Bounds on the Coulomb energies of Fe²⁴⁺ in its 1¹S state

Fe²⁴⁺ has H = −½∇₁² − ½∇₂² − 26/r₁ − 26/r₂ + 1/r₁₂, in atomic units, in the continuum, with a fixed nucleus. ψ is its lowest ¹S state, 1¹S. Enclose ⟨1/r₁ + 1/r₂⟩ and ⟨1/r₁₂⟩, using Hylleraas trial functions φ: exponentials times polynomials in r₁, r₂ and r₁₂, integrated in interval arithmetic. Bounds are rounded outwards. Widths are taken from the printed bounds; other table entries, intermediate steps and diagnostics use unrounded values.

Temple's L is rounded down. The table's values of τ are rounded up.

Dropping the repulsion lowers every level, so the second ¹S level of Fe²⁴⁺ is above the bare 1s2s energy, β = −338(1 + 1/4) = −845/2 = −422.5. The 252-term function has the energy U = −659.907333202 and variance 0.002142, so Temple gives L = U − 0.002142/237.4 ≈ −659.90734223.

φ = exp(−ζ(r₁ + r₂)), with ζ = 411/16, has E = −ζ² ≈ −659.847656, so by Eckart its angle to the 1¹S state has tan θ ≤ τ = √((E − L)/(β − E)) = √(0.059686/237.35) ≈ 0.01586. Expanding ⟨ψ|A|φ⟩ about either state shows that their means differ by at most τ(Δ + Δ_ψ), with Δ and Δ_ψ the standard deviations of A in φ and ψ. For A ≥ 0, Cauchy–Schwarz also gives Weinhold's ⟨A⟩ ≥ (a − τΔ)²/(a(1 + τ²)). By the virial theorem, ψ's kinetic energy is ⟨T⟩ ≤ −L = 659.91.

For A = 1/r₁ + 1/r₂, φ has the mean a = 2ζ ≈ 51.38 and mean square 6ζ² ≈ 3959, so Δ = 36.33. Hardy's inequality gives A² ≤ 16T, so with the lower bound found next Δ_ψ² ≤ 10560 − 50.21², and ⟨A⟩ ≤ 51.38 + 0.01586×(36.33 + 89.65) ≈ 53.38. From below, ⟨A⟩ ≥ (51.38 − 0.01586×36.33)²/(51.38×1.0003) ≈ 50.21.

For A = 1/r₁₂, φ has the mean a = 5ζ/8 ≈ 16.05 and mean square 2ζ²/3 ≈ 439.9, so Δ = 13.50. Hardy's inequality gives A² ≤ 4T, so with the lower bound found next Δ_ψ² ≤ 2640 − 15.62², and ⟨A⟩ ≤ 16.05 + 0.01586×(13.50 + 48.94) ≈ 17.05. From below, ⟨A⟩ ≥ (16.05 − 0.01586×13.50)²/(16.05×1.0003) ≈ 15.6.

Each row takes the same L, and all terms up to a total degree, with the exponents (26, 26) from degree 1 and (31, 31) from degree 6. The coefficients minimize E, but at degree 1 they are then rounded to two digits:
degree | terms | seconds | E − L | τ | ⟨1/r₁ + 1/r₂⟩ in φ | in ψ | ⟨1/r₁₂⟩ in φ | in ψ
0 | 1 | 0.52 (mostly shared set-up) | 0.0597 | 0.0159 | 51.38 | [50.2, 53.4] | 16.05 | [15.6, 17.1]
1 | 3 | 0.068 | 0.0114 | 0.00694 | 51.38 | [50.8, 52.3] | 15.96 | [15.77, 16.40]
2 | 7 | 0.080 | 0.000939 | 0.00199 | 51.37 | [51.22, 51.63] | 15.94 | [15.88, 16.07]
3 | 13 | 0.12 | 0.000210 | 0.000942 | 51.37 | [51.30, 51.50] | 15.94 | [15.910, 15.995]
4 | 22 | 0.21 | 6.30×10⁻⁵ | 0.000516 | 51.375 | [51.33, 51.44] | 15.936 | [15.922, 15.968]
6 | 50 | 1.1 | 1.06×10⁻⁵ | 0.000212 | 51.375 | [51.359, 51.402] | 15.936 | [15.930, 15.949]
8 | 95 | 2.4 | 9.30×10⁻⁶ | 0.000198 | 51.375 | [51.360, 51.400] | 15.936 | [15.930, 15.948]
12 | 252 | 15 | 9.02×10⁻⁶ | 0.000195 | 51.375 | [51.360, 51.400] | 15.936 | [15.930, 15.948]

The last intervals are 0.078% and 0.11% of their middles wide. From degree 6 on, most of E − L is Temple's own gap U − L, so that only a better L would help much. The largest function's spreads are 36.4 and 13.3, against the bounds on Δ_ψ of 89.0 and 48.9. What follows uses the last row. The virial theorem also ties the two: 26⟨1/r₁ + 1/r₂⟩ = ⟨1/r₁₂⟩ − 2E₀. That puts ⟨1/r₁ + 1/r₂⟩, which is −dE₀/dZ, in [51.37479, 51.37549], 57 times narrower than the direct interval.